A particle in a polyomino of 20 squares

· · A · · ·
B C D E F ·
· G H I J K
· L M N O ·
P Q R S T ·

A to T are unit squares. Bound the lowest eigenvalue λ of the continuum −∇² in the lettered region, with ψ = 0 on its walls. Is the five-point finite-difference eigenvalue a bound here?

Bounds are rounded outwards (lower ones down, upper ones up). Gaps and percentages come from the printed bounds.

Enlarging the region lowers λ, so the enclosing 6×5 box gives λ ≥ π²(1/36 + 1/25) ≥ 0.6689. Rounding it into a disc of the same area 20 also lowers it (Faber–Krahn), so λ ≥ 2.4048²π/20 ≥ 0.9084. Along a wall-to-wall chord of length ℓ, the kinetic energy is at least π²/ℓ² per unit probability. Summed over the axis-parallel chords through a point, 1/ℓ² is 1/25 + 1/25 = 2/25 in D, H and R; 1/25 + 1/16 = 41/400 in C, E, F, G, I, J, M, Q, S and T; 1/16 + 1/16 = 1/8 in L, N and O; 1/25 + 1 = 26/25 in A, B, K and P. So λ ≥ 2π²/25 ≥ 0.7895.

The inscribed 4×4 rectangle CDEFGHIJLMNOQRST gives λ ≤ π²/8 ≤ 1.234. A better trial state mixes the normalized ground states of four rectangles, each extended by zero: u₁ on CDEFGHIJLMNOQRST (4×4, level 1.234), u₂ on ADHMR (1×5, level 10.27), u₃ on BCDEF (5×1, level 10.27) and u₄ on GHIJK (5×1, level 10.27). Where they overlap, (∫uᵢuⱼ, ∫∇uᵢ·∇uⱼ) is (0.538, 0.546) for u₁u₂ and u₁u₄; (0.223, 0.226) for u₁u₃; (0.257, 0.204) for u₂u₃ and u₂u₄. These are rounded to the safe side, and ψ = 100u₁ + u₂ + u₃ + u₄ has ∫ψ² ≥ 10263.828 and ∫|∇ψ|² ≤ 12635.226, so λ ≤ 1.232.

Hersch's method gives each shared edge its own number p, and adds p∫ψ² over that edge to the energy on one side and −p∫ψ² on the other, which changes nothing in total. Each square then separates into intervals with these Robin coefficients at their ends (∞ at walls), and λ is at least the lowest square's level. The table gives each interval's two coefficients and its ground state, with rounded constants and coordinates measured within the square, and adds up the exact levels, each rounded down.

square | x ends: ground state | y ends: ground state | level ≥
A | (∞, ∞): sin(πx) | (−2.96, ∞): sinh(2.94(1−y)) | 9.869 − 8.665 = 1.204
B | (∞, −2.96): sinh(2.94x) | (∞, ∞): sin(πy) | −8.665 + 9.869 = 1.204
C | (2.96, −0.91): sinh(0.621x + 0.21) | (−0.42, ∞): sin(1.25(1−y)) | −0.387 + 1.551 = 1.164
D | (0.91, 0.21): cos(0.968x − 0.75) | (−0.65, 2.96): sin(0.465(1−y) + 0.16) | 0.937 + 0.216 = 1.153
E | (−0.21, 0.62): cos(0.496x + 0.40) | (−0.67, ∞): sin(0.963(1−y)) | 0.245 + 0.927 = 1.172
F | (−0.62, ∞): sin(1.03(1−x)) | (−0.96, ∞): sin(0.345(1−y)) | 1.057 + 0.119 = 1.176
G | (∞, −0.74): sin(0.861x) | (0.04, 0.42): cos(0.642y − 0.062) | 0.740 + 0.411 = 1.151
H | (0.74, −0.01): cos(0.759x − 0.77) | (0.04, 0.65): cos(0.760y − 0.053) | 0.576 + 0.577 = 1.153
I | (0.01, 0.68): cos(0.750x − 0.013) | (0.04, 0.67): cos(0.769y − 0.052) | 0.562 + 0.591 = 1.153
J | (−0.68, 2.96): sin(0.389(1−x) + 0.13) | (0.25, 0.96): cos(1.01y − 0.24) | 0.151 + 1.011 = 1.162
K | (−2.96, ∞): sinh(2.94(1−x)) | (∞, ∞): sin(πy) | −8.665 + 9.869 = 1.204
L | (∞, −0.75): sin(0.845x) | (0.6, −0.04): cos(0.670y − 0.73) | 0.713 + 0.449 = 1.162
M | (0.75, −0.01): cos(0.763x − 0.78) | (0.79, −0.04): cos(0.755y − 0.81) | 0.582 + 0.570 = 1.152
N | (0.01, 0.7): cos(0.758x − 0.013) | (0.81, −0.04): cos(0.763y − 0.82) | 0.575 + 0.582 = 1.157
O | (−0.7, ∞): sin(0.921(1−x)) | (0.82, −0.25): cos(0.553y − 0.98) | 0.847 + 0.305 = 1.152
P | (∞, −2.96): sinh(2.94x) | (∞, ∞): sin(πy) | −8.665 + 9.869 = 1.204
Q | (2.96, −0.72): sin(0.249x + 0.084) | (∞, −0.6): sin(1.05y) | 0.062 + 1.108 = 1.170
R | (0.72, −0.01): cos(0.751x − 0.76) | (∞, −0.79): sin(0.777y) | 0.564 + 0.604 = 1.168
S | (0.01, 0.78): cos(0.791x − 0.013) | (∞, −0.81): sin(0.741y) | 0.625 + 0.548 = 1.173
T | (−0.78, ∞): sin(0.795(1−x)) | (∞, −0.82): sin(0.722y) | 0.631 + 0.520 = 1.151

Hence λ ≥ 1.151, set by G and T. Subdividing tightens this. Each row below uses the optimal p on its grid for the lower bound, and Rayleigh–Ritz with piecewise biquadratic functions for the upper one. Graded parts grow as 1:3:5:… from both ends.

parts per side | numbers p | functions | lower | upper | gap/upper | time
1 | 28 | 57 | 1.157 | 1.190 | 2.8% | 10 ms
2 equal | 136 | 273 | 1.164 | 1.186 | 1.9% | 20 ms
4 equal | 592 | 1185 | 1.173 | 1.184 | 0.93% | 60 ms
8 equal | 2464 | 4929 | 1.1783 | 1.1829 | 0.39% | 0.2 s
8 graded | 2464 | 4929 | 1.1803 | 1.1825 | 0.19% | 0.3 s
16 graded | 10048 | 20097 | 1.18175 | 1.18236 | 0.052% | 1.5 s

The certificate's 1.151 closes 89% of the gap between Faber–Krahn's 0.9084 and the upper bound 1.18236.

On a box, the five-point Laplacian always underestimates λ. On this region it gives, in floating point:

spacing | inner points | eigenvalue | verdict
1/2 | 57 | 1.19397 | too high
1/3 | 145 | 1.19276 | too high
1/4 | 273 | 1.19072 | too high
1/6 | 649 | 1.18799 | too high
1/8 | 1185 | 1.18647 | too high
1/12 | 2737 | 1.18492 | too high
1/16 | 4929 | 1.18416 | too high
1/24 | 11233 | 1.18344 | too high

So it is not a lower bound here.